Band minimum with Rashba spin–orbit coupling, in a hexagonal lattice with plane group p3

A spin-½ particle in the infinite plane has H = p² + 0.5 p₁σy − 0.5 p₂σx + V, where p₁ and p₂ are the components of −i∇ along ∇x and across it (on the side of ∇y), and

V = 0.3 C₁ − 0.2 C₂ − 0.2 C₃
C₁ = sin x − sin y − sin(x − y)
C₂ = sin(2x − y) − sin(x − 2y) − sin(x + y)
C₃ = sin 2x − sin 2y − sin(2x − 2y)

The coordinates are the phases bᵢ·r of the cell's reciprocal basis, so ∇² = ∂x² + ∂x∂y + ∂y², with energies in units of ħ²b₁²/2m. Reciprocal vectors G = (h, j) have integer entries, and |G|² = h² + hj + j². Bound its least energy E₁ over all Bloch vectors.

Bounds are rounded outwards (lower ones down, upper ones up), and squared distances are rounded up. Percentages come from the printed numbers.

Term by term V ≥ −(0.3×3 + 0.2×3 + 0.2×3) = −2.1, and subdividing the cell proves V ≥ v = −1.3. First bound E₀, the least energy of p² + V, whose eigenfunction is positive and so fully symmetric.

function | t = p² | mean square
f₁ = 1 | 0 | 1
f₂ = cos x + cos y + cos(x − y) | 1 | 3/2
f₃ = sin x − sin y − sin(x − y) | 1 | 3/2
f₄ = cos(2x − y) + cos(x − 2y) + cos(x + y) | 3 | 3/2
f₅ = sin(2x − y) − sin(x − 2y) − sin(x + y) | 3 | 3/2
f₆ = cos 2x + cos 2y + cos(2x − 2y) | 4 | 3/2
f₇ = sin 2x − sin 2y − sin(2x − 2y) | 4 | 3/2
f₈ = cos(3x − y) + cos(2x − 3y) + cos(x + 2y) | 7 | 3/2
f₉ = cos(3x − 2y) + cos(2x + y) + cos(x − 3y) | 7 | 3/2
f₁₀ = cos 3x + cos 3y + cos(3x − 3y) | 9 | 3/2

C₁f₁ = f₃
C₂f₁ = f₅
C₃f₁ = f₇
Vf₁ = 0.3 f₃ − 0.2 f₅ − 0.2 f₇
C₁f₃ = (3/2) f₁ − f₂ + f₄ − (1/2) f₆
C₂f₃ = −(1/2) f₈ + (1/2) f₉
C₃f₃ = (1/2) f₂ − f₄ + (1/2) f₈ + (1/2) f₉ − (1/2) f₁₀
Vf₃ = 0.45 f₁ − 0.4 f₂ + 0.5 f₄ − 0.15 f₆ − 0.2 f₉ + 0.1 f₁₀

Orthogonal to f₁ and f₃, p² + V ≥ t + v ≥ 1 − 1.3 = −0.3. So E = −0.46 is a lower bound if the Schur complement of p² + V − E on f₁ and f₃ is nonnegative. Each other function lowers that by at most the product of its couplings over t + v − E, which leaves [[a, b], [b, c]], with
a = 0.46 − 0.06/2.16 − 0.06/3.16 ≥ 0.4132
c = 2.19 − 0.24/0.16 − 0.375/2.16 − 0.03375/3.16 − 0.06/6.16 − 0.015/8.16 ≥ 0.4941
b = 0.45
As a > 0 and ac ≥ b², E₀ ≥ −0.46. From above, f₁ + u f₃ has energy (0.9 u + 1.5 u²)/(1 + 1.5 u²), and u = −0.27 gives E₀ ≤ −0.120. More functions give −0.17933 ≤ E₀ ≤ −0.17932.

Without V the least energy is min [p² − 0.5 |p|] = −0.0625, so E₁ ≥ −1.3625. Multiplying the minimizing spinor plane wave by that eigenfunction gives E₁ ≤ E₀ − 0.0625 ≤ −0.2418. Completing squares, H = (p₁ + 0.25σy)² + (p₂ − 0.25σx)² − 0.125 + V. A gauge field, even a matrix one, can't bring the kinetic energy below that of the spinor's modulus, so this diamagnetic inequality gives E₁ ≥ E₀ − 0.125 ≥ −0.3044. Or give a share s of p² to the spin terms and the rest to V, and add the two parts' least energies. These rows include the best of s = 0.1, 0.2, …, 0.9:

s | spin part ≥ | lattice part ≥ | E₁ ≥
0.2 | −0.3125 | −0.2267 | −0.5392
0.4 | −0.1563 | −0.3020 | −0.4583
0.6 | −0.1042 | −0.4259 | −0.5301

V's symmetries, with the spin turned to match, and time reversal leave 1/6 of the zone, a triangle with corners Γ = (0, 0), K′ = (2/3, −1/3) and K = (1/3, 1/3). Keep 146 spinor waves, and use H ≥ p² − 0.5 |p| − 1.3 on the rest, with |p| ≥ |G| − max |k|, in a Schur complement at energy 0.4, to get a lower matrix. Cut the domain into cells, and let μ be the lower matrix's least eigenvalue at k, which is at most the lowest band there. For any point c, μ − |k − c|² is concave in k, so its least value at the corners bounds the whole cell. With rounded entries, eight triangles give E₁ ≥ −0.2845:

corners | μ there | c | squared distance to c | least difference
Γ, (1/6, −1/12), (1/6, 1/6) | −0.2271, −0.2559, −0.2636 | (0.17, 0.06) | 0.0427, 0.0211, 0.0111 | −0.2770
(1/6, −1/12), (1/3, −1/6), (1/6, 1/6) | −0.2559, −0.2636, −0.2636 | (0.25, 0) | 0.0209, 0.0209, 0.0209 | −0.2845
(1/6, 1/6), (1/4, 0), (1/3, 1/12) | −0.2636, −0.2635, −0.2551 | (0.22, 0.08) | 0.0058, 0.0049, 0.0133 | −0.2694
(1/6, 1/6), (1/3, 1/12), K | −0.2636, −0.2551, −0.2372 | (0.22, 0.22) | 0.0086, 0.0161, 0.0386 | −0.2758
(1/4, 0), (1/3, −1/6), (1/3, 1/12) | −0.2635, −0.2636, −0.2551 | (0.33, −0.06) | 0.0052, 0.0111, 0.0211 | −0.2762
(1/3, −1/6), (1/2, 0), (1/3, 1/12) | −0.2636, −0.2309, −0.2551 | (0.33, −0.06) | 0.0111, 0.0427, 0.0211 | −0.2762
(1/3, −1/6), K′, (1/2, 0) | −0.2636, −0.2372, −0.2309 | (0.45, −0.18) | 0.0123, 0.0373, 0.0439 | −0.2759
(1/3, 1/12), (1/2, 0), K | −0.2551, −0.2309, −0.2372 | (0.33, 0.17) | 0.0073, 0.0289, 0.0273 | −0.2645

Ritz's value at about (0.305, −0.152), found by the bisection below, gives E₁ ≤ −0.263875. The slack is the distance to the best upper bound, as a share of E₀ − E₁ ≈ 0.0846. Now bisect the worst cell repeatedly, each half keeping its parent's bound if that is better. Here the corner values and distances aren't rounded.

method | E₁ ≥ | slack | time
diamagnetic | −0.3044 | 48% | –
sharing, s = 0.4 | −0.4583 | 230% | –
one triangle | −0.3450 | 96% | 21 ms
eight triangles | −0.2844 | 24% | 0.2 s
30 triangles | −0.2663 | 2.9% | 0.8 s
120 triangles | −0.263935 | 0.071% | 3.5 s
500 triangles | −0.263877 | 0.0024% | 16 s

So −0.263877 ≤ E₁ ≤ −0.263875. At Γ the band is at least −0.2271, so the minimum isn't there. The spin terms gain between 1.35 and 1.36 times what they do without V. At other couplings:

spin–orbit terms times | E₀ − E₁ | without V | a near-best k
0.5 | [0.0206, 0.0207] | 0.0156 | (0.14, −0.05)
1 | [0.0845, 0.0846] | 0.0625 | (0.30, −0.15)
1.5 | [0.2003, 0.2004] | 0.1406 | (0.33, 0.33)